Casimir inequalities for the spin-1 Heisenberg chain of linear tetramers

Each cell n ∈ ℤ has spins aₙ, bₙ, cₙ and dₙ of length 1 (ħ = 1), and

H = Σₙ [2 (aₙ·bₙ + cₙ·dₙ) + 4 bₙ·cₙ + dₙ·aₙ₊₁].

Bound the ground-state energy per cell, e, in exact rationals by adding angular momenta.

Bounds and percentage ranges are rounded outwards (lower ends down, upper ends up). The gap and percentages come from the printed bounds.

Averaged over n, let x = ⟨aₙ·bₙ + cₙ·dₙ⟩/2, y = ⟨bₙ·cₙ⟩ and z = ⟨dₙ·aₙ₊₁⟩, so that e = 4x + 4y + z. A block here is two groups of spins, with one coupling inside each and one between them. The pairs in a group of total length A add up to [A(A + 1) − Σs(s + 1)]/2, and groups of lengths A ≥ B have a scalar product in [−B(A + 1), AB]. A block's lowest level, averaged over its images under the lattice's symmetries, is a linear inequality on the means, and a linear program combines these.

Single bonds give x ≥ −2, y ≥ −2 and z ≥ −2, so e ≥ −8 − 8 − 2 = −18.

Blocks of three spins:
- b₁·(a₁ + c₁) ≥ −1×(2 + 1), so x + y ≥ −3 (the last optimum had −4).
- d₁·(c₁ + a₂) ≥ −1×(2 + 1), so x + z ≥ −3 (was −4).
Then e = 3(x + y) + (x + z) + y ≥ −9 − 3 − 2 = −14. An optimal point is x = −1, y = −2, z = −2. Such blocks of four, five or six gain nothing in x, y and z alone.

All two-group blocks of up to six among seven consecutive spins (ordered a₁, b₁, c₁, d₁, a₂, …), with 15 unknowns, stay at −14.

From above, take products of blocks in which two groups at full length are coupled to their least total spin. The projection theorem gives the moments, and a bond between blocks has their product. Periods of 1 and 2 cells were searched.
- Single spins, repeated every cell: point a₁, c₁ up and b₁, d₁ down. Then x = −1, y = −1 and z = −1, so e ≤ −9.
- Pairs, repeated every cell: couple b₁ with c₁ to a singlet, so that ⟨b₁·c₁⟩ = −2; likewise d₁ with a₂. Then x = 0, y = −2 and z = −2, so e ≤ −10.
- Up to five spins, repeated every cell: couple a₁ + c₁ (spin 2) with b₁ + d₁ (spin 2) to a singlet, so that, for example, ⟨a₁·b₁⟩ = −3/2. Then x = −3/2, y = −3/2 and z = 0, so e ≤ −12.

Numerically, locally translation-invariant density matrices on 7 spins certify e ≥ −12.942 (0.4 s for the best cluster tried), and a matrix-product state of bond dimension 32 certifies e ≤ −12.822 (0.8 s). The gap between the rational bounds −14 and −12 is 2.00, about 16% of |e| ≈ 12.822. By the numerical bounds, the rational lower bound's own error is 52 to 59% of that gap.

The matrix-product state has x = −1.3103, y = −1.5654 and z = −1.3201 (uncertified). Its excess over −14 is the sum of each inequality's slack times its multiplier:

inequality | slack | multiplier | product
x + y ≥ −3 | 0.1243 | 3 | 0.3729
x + z ≥ −3 | 0.3696 | 1 | 0.3696
y ≥ −2 | 0.4346 | 1 | 0.4346

These products, from the rounded means, add up to 1.1771.